Bounds from closed walks for the attractive Hubbard model on the fluorite net at n = 1

Spin-½ electrons move on an infinite three-dimensional lattice with sites A, B and C in each cell. Each cell's bonds, with the far end's cell offset in brackets, are A–B, A–C, A–C(1,0,0), B–A(1,0,0), A–C(0,1,0), B–A(0,1,0), A–C(0,0,1), B–A(0,0,1). Coordination numbers are 8 for A, and 4 for B and C.

  H = −Σ_bonds t T_ij + Σ_sites U d_i,

with T_ij = Σ_σ (c†_iσ c_jσ + h.c.), n_i = n_i↑ + n_i↓ and d_i = n_i↑ n_i↓. Here t = 1 and U = −8. There is n = 1 electron per site, and e is the ground-state energy per site. What do closed walks prove about e and ⟨d⟩?

Bounds are rounded outwards (lower ones down, upper ones up). Gaps come from the printed bounds, as does the percentage after “at least”, which is rounded down.

The Langer–Mattis bound. The lattice is bipartite, with A on one side and B and C on the other, so averaging over particle–hole conjugation makes every ⟨n_iσ⟩ = ½. Then b_iσ = (2n_i,−σ − 1)c_iσ has {b, b†} = 1 and ⟨{c, b†}⟩ = 0, so c and b obey Pauli's principle as two orbitals would. Since d = (c†b + b†c)/4 + n_σ/2, H is quadratic in them apart from U/4 per site, and a level ε of the hopping matrix gives the block [[ε, −1], [−1, 0]] for each spin. Filling the negative levels gives
  e ≥ −2 − avg √(ε² + 4),
where avg is the mean over that matrix's spectrum. The Fermi sea in a staggered potential ±Δ, averaged over its sign, has ⟨d_i⟩ = ¼ + m_i², m_i being its staggered shift of ⟨n_i↑⟩. With |U|m² ≥ 2Δm − Δ²/|U|,
  e ≤ −2 + Δ²/8 − avg √(ε² + Δ²).

At wave vector k the levels solve ε³ − (8 + 4 cos k₁ + 4 cos k₂ + 4 cos k₃ + 4 cos(k₁ − k₃) + 4 cos(k₁ − k₂) + 4 cos(k₂ − k₃))ε = 0. Let w count the walks of j steps to each site. Then Σw², averaged over the start, is M_2j = avg ε^2j.
  From A, by j:
    1: 1 on B(−1,0,0), B(0,−1,0), B(0,0,−1), B, C, C(0,0,1), C(0,1,0), C(1,0,0). Σw² = 8.
    2: 8 on A; 2 on A(−1,0,0), A(−1,0,1), A(−1,1,0), A(0,−1,0), A(0,−1,1), A(0,0,−1), A(0,0,1), A(0,1,−1), A(0,1,0), A(1,−1,0), A(1,0,−1), A(1,0,0). Σw² = 112.
    3: 14 on 8 sites; 4 on 24 sites; 2 on 24 sites. Σw² = 2048.
    4: 112 on A; 48 on 12 sites; 16 on 6 sites; 8 on 24 sites; 4 on 12 sites. Σw² = 43456.
    5: 256 on 8 sites; 120 on 24 sites; 68 on 24 sites; 24 on 32 sites; 12 on 48 sites; 8 on 24 sites; 4 on 24 sites. Σw² = 1008128.
    6: 2048 on A; 1128 on 12 sites; 576 on 6 sites; 336 on 24 sites; 192 on 12 sites; 72 on 24 sites; 48 on 8 sites; 24 on 48 sites; 8 on 12 sites. Σw² = 24776704.
  From B (and likewise C), by j:
    1: 1 on A, A(0,0,1), A(0,1,0), A(1,0,0). Σw² = 4.
    2: 4 on B; 2 on 6 sites; 1 on 16 sites. Σw² = 56.
    3: 14 on 4 sites; 4 on 12 sites; 2 on 12 sites. Σw² = 1024.
    4: 56 on B; 36 on 6 sites; 24 on 12 sites; 20 on 4 sites; 12 on 4 sites; 8 on 6 sites; 6 on 24 sites; 4 on 24 sites; 2 on 24 sites. Σw² = 21728.
    5: 256 on 4 sites; 120 on 12 sites; 68 on 12 sites; 24 on 16 sites; 12 on 24 sites; 8 on 12 sites; 4 on 12 sites. Σw² = 504064.
    6: 1024 on B; 752 on 6 sites; 564 on 12 sites; 460 on 4 sites; 384 on 4 sites; 288 on 6 sites; 224 on 24 sites; 168 on 24 sites; 96 on 12 sites; 88 on 12 sites; 48 on 18 sites; 36 on 24 sites; 32 on 12 sites; 24 on 20 sites; 16 on 24 sites; 12 on 48 sites; 8 on 12 sites; 4 on 24 sites. Σw² = 12388352.
So M_2 = (8 + 2 × 4)/3 = 16/3, M_4 = (112 + 2 × 56)/3 = 224/3, M_6 = (2048 + 2 × 1024)/3 = 4096/3, M_8 = (43456 + 2 × 21728)/3 = 86912/3, M_10 = 2016256/3 and M_12 ≈ 16518000. Numbers marked ≈ are rounded from exact fractions, which the later steps use.

In x = ε², the square root has negative even derivatives and positive odd ones. So Gauss's quadrature overestimates its mean, and Radau's, with an extra node at x = 0, underestimates it.
  One Gauss node, at M_2: e ≥ −2 − √(16/3 + 4) ≥ −5.0551.
  One Radau node, at M_4/M_2 = 14 with weight M_2²/M_4 = 8/21, and Δ = 3.5: −2 + 1.53125 − (13/21) × 3.5 − (8/21)√(14 + 12.25) gives e ≤ −4.5872.
More nodes are zeros of the orthogonal polynomials P_(j+1) = εP_j − a_j P_(j−1), with a_j = 16/3, 26/3, 90/13, 642/65, 9646/1605, ≈10.214. Each sum is of weight × square root, and its bound is certified from unrounded values.
  Gauss, to M_6: 13x² − 272x + 480 = 0 at 1.945629 and 18.977448; 0.801096 × 2.438366 + 0.198904 × 4.793480 ≈ 2.906808, so e ≥ −4.9069.
  Radau, to M_8, Δ = 3.5: 5x² − 154x + 876 = 0 at 7.52853 and 23.27147; 0.48858 × 3.50000 + 0.41721 × 4.44731 + 0.09421 × 5.95999 ≈ 4.12698, so e ≤ −4.5957.
  Gauss, to M_10: 321x³ − 11816x² + 96604x − 71232 = 0 at 0.81724, 10.76195 and 25.23078; 0.63528 × 2.19482 + 0.30327 × 3.84213 + 0.06145 × 5.40655 ≈ 2.89176, so e ≥ −4.8918.
  Radau, to M_12, Δ = 3.5: 371x³ − 17446x² + 228368x − 746248 = 0 at 4.92955, 15.13533 and 26.95937; 0.43468 × 3.50000 + 0.35953 × 4.14482 + 0.16804 × 5.23310 + 0.03775 × 6.26174 ≈ 4.12732, so e ≤ −4.5960.
Walks of 16 steps give −4.8898 ≤ e ≤ −4.5960, and of 24 or 32 steps give −4.8894 ≤ e ≤ −4.5960, in 0.1 s. By Radau's rule the lower formula is at most −4.8893.

Anderson's bound instead spreads one cell of H − μN over equivalent terms of an operator h on the sites A000 B000 A001 C001 A010 A100, numbered from 1, and takes its lowest level over all particle numbers. Sites are named by position, so B100 is site B of cell (1,0,0). The best weights, at μ = −4, round to
  h = −4.04(T_12 + T_23)/2 − 1.4(T_14 + T_34)/2 − 2.56(T_25 + T_26)/2 − 6.95(d_1 + d_3)/2 − 1.05(d_5 + d_6)/2 − 14.58 d_2 − 1.42 d_4 + 3.48(n_1 + n_3)/2 + 0.52(n_5 + n_6)/2 + 7.29 n_2 + 0.71 n_4.
With 0, 1, 2, … electrons the lowest levels are about 0.00, −0.71, −3.44, −3.39, −3.962, −3.79, −3.963, −3.79, −3.963, −3.39, −3.44, −0.71, 0.00. The proved minimum gives e ≥ [−3.9630 − 4 × 3]/3 = −5.3210. A separate certificate, not shown, has less rounded coefficients, and its own minimum over all particle numbers gives −5.3209.
Below, U varies, and the best bounds' gap is relative to U/2 minus the upper bound.
U | Langer–Mattis | cluster | upper bound | gap
−2 | −2.4101 | −3.2389 | −2.2825 | 9.9%
−4 | −3.1903 | −3.8732 | −2.9623 | 24%
−8 | −4.8894 | −5.3209 | −4.5960 | 49%
−16 | −8.5687 | −8.7303 | −8.3228 | 76%
−32 | −16.3173 | −16.3532 | −16.1652 | 92%
The cluster is better in no row. At large |U| the two formulas tend to U/2 − (32/3)/|U| and U/2 − (16/3)/|U|.

At U = −8, a BCS state (on-site pair amplitudes up to 0.45) improves the upper bound to −4.5991, so at least 1% of the gap between the two 32-step bounds lies on the upper side. Thus −4.8894 ≤ e ≤ −4.5991. The lower bound comes from walks of 32 steps, by a separate certificate that is not shown. Since e is concave in U with slope ⟨d⟩, the chord to U = −2 gives ⟨d⟩ ≥ (−2.4101 + 4.5991)/6 ≥ 0.364, and that to U = −32 gives ⟨d⟩ ≤ (−4.5991 + 16.3173)/24 ≤ 0.489. Uncertified, the lower formula's slope is 0.441, and the best trial state has 0.438.